Quantum bond vibrations in a C₁₄H₁₂⁺ skeleton with two six-membered rings

In a Su–Schrieffer–Heeger model without Coulomb terms, 13 π electrons in all, each of spin ½, move on 14 carbon atoms, bonded along 1–2–3–4–5–6–7–8–3, 6–12–13–14, 7–9–10–11–12. The one-electron matrix h has −t on each of the 15 bonds, and each t is the coordinate of its own untruncated oscillator, with the potential (t − 1)²/κ and the quantum ω. In units of an unstrained bond's hopping, κ = 0.6 and ω = 0.1. Enclose the ground energy E, counted from the free oscillators' zero-point energy.

Bounds are rounded outwards (lower ones down, upper ones up), and both terms of a bond's energy are rounded so as to lower it. The tables' gaps come from the printed numbers.

At t = 1, det(x + h) = (x − 1)(x + 1)(x¹² − 14x¹⁰ + 71x⁸ − 163x⁶ + 171x⁴ − 71x² + 9). The occupied Hückel levels are −2.392, −1.904, −1.487, −1.305, −1.000, −0.715, −0.474, the last singly, which before rounding give −18.082. A Lewis structure that doubles 1–2, 3–8, 4–5, 6–12, 7–9, 10–11, at t = 1.6, gives E ≤ −6·2.6 = −15.6.

At any geometry the electrons' energy is at least −tr|X| − μ, with X = h − μ, and tr|X| ≤ tr(A + XA⁻¹X)/2 for every matrix A > 0. That is quadratic in the t's, so H lies above a set of softened harmonic oscillators. For μ = 0 and a diagonal A, each atom adds −A/2. A bond gains −ct², with c the mean of 1/A on its two atoms, and its ground energy is −c/(1 − κc) + (ω/2)(√(1 − κc) − 1).
A = 2.1, as in McClelland's bound, gives E ≥ −14·1.05 − 15(0.6667 + 0.0078) = −24.8175. Better, take A = 1.5 on the two atoms with one bond, 2 on the eight atoms with two bonds and 2.4 on the four atoms with three bonds:
two bonds of type 1–2: c = 7/12, 1 − κc = 13/20, energy −0.8975 − 0.0097
three bonds of type 2–2: c = 1/2, 1 − κc = 7/10, energy −0.7143 − 0.0082
eight bonds of type 2–3: c = 11/24, 1 − κc = 29/40, energy −0.6322 − 0.0075
two bonds of type 3–3: c = 5/12, 1 − κc = 3/4, energy −0.5556 − 0.0067
So E ≥ −(2·1.5 + 8·2 + 4·2.4)/2 − 2·0.9072 − 3·0.7225 − 8·0.6397 − 2·0.5623 = −24.5241.

From above, relaxing the bonds to t = 1 + κp, with p the bond order, moves the levels to −3.20, −2.56, −2.03, −1.82, −1.42, −1.08, −0.69, at an elastic cost of 3.426. From the unrounded levels, that determinant gives E ≤ −21.492, and mixing in states with one phonon and one electron–hole pair gives E ≤ −21.540 (20 ms). The tables give upper minus lower bound relative to the upper bound's gain over Hückel, here 3.458. The choice A = |X|, with μ at the Fermi level, makes the inequality exact at one geometry, but here μ lies on the half-filled level, so |X| is singular. The first two rows are worked above, and the last bound is a separate certificate with a full matrix A.
A | E ≥ | gap
a number | −24.8175 | 95%
by number of bonds | −24.5241 | 86%
optimized (10 ms) | −21.870 | 9.5%

The optimized A leaves frequencies of 0.44, 0.48, 0.52, 0.55, 0.55, 0.60, 0.63, 0.66, 0.73, 0.75, 0.78, 0.80, 0.82, 0.82, 0.84 times ω. Against the determinant it loses 0.378, 33% of that in the potential's minimum and 67% in zero-point energy, while the phonon admixture gains 0.048. Uncertified:
bonds | relaxed t | mean t in the lower bound
1–2 | 1.55 | 1.53
2–3 | 1.23 | 1.23
3–4 | 1.36 | 1.34
3–8 | 1.36 | 1.36
4–5 | 1.41 | 1.42
5–6 | 1.34 | 1.33
6–7 | 1.31 | 1.31
6–12 | 1.31 | 1.30
7–8 | 1.35 | 1.34
7–9 | 1.32 | 1.32
9–10 | 1.38 | 1.39
10–11 | 1.41 | 1.40
11–12 | 1.32 | 1.34
12–13 | 1.27 | 1.26
13–14 | 1.51 | 1.51

one change | range of relaxed t | E ≥, optimized A | E ≤ | gap
ω = 0.03 | as above | −21.675 | −21.507 | 4.9%
ω = 0.3 | as above | −22.309 | −21.619 | 20%
ω = 0.5 | as above | −22.684 | −21.684 | 28%
ω = 1 | as above | −23.511 | −21.812 | 46%
κ = 0.1 | 1.04 to 1.09 | −18.755 | −18.658 | 17%
κ = 0.2 | 1.08 to 1.18 | −19.387 | −19.234 | 13%
κ = 0.3 | 1.12 to 1.27 | −20.011 | −19.811 | 12%
κ = 1.2 | 1.40 to 2.12 | −25.582 | −25.006 | 8.3%
κ = 1.5 | 1.47 to 2.41 | −27.454 | −26.744 | 8.2%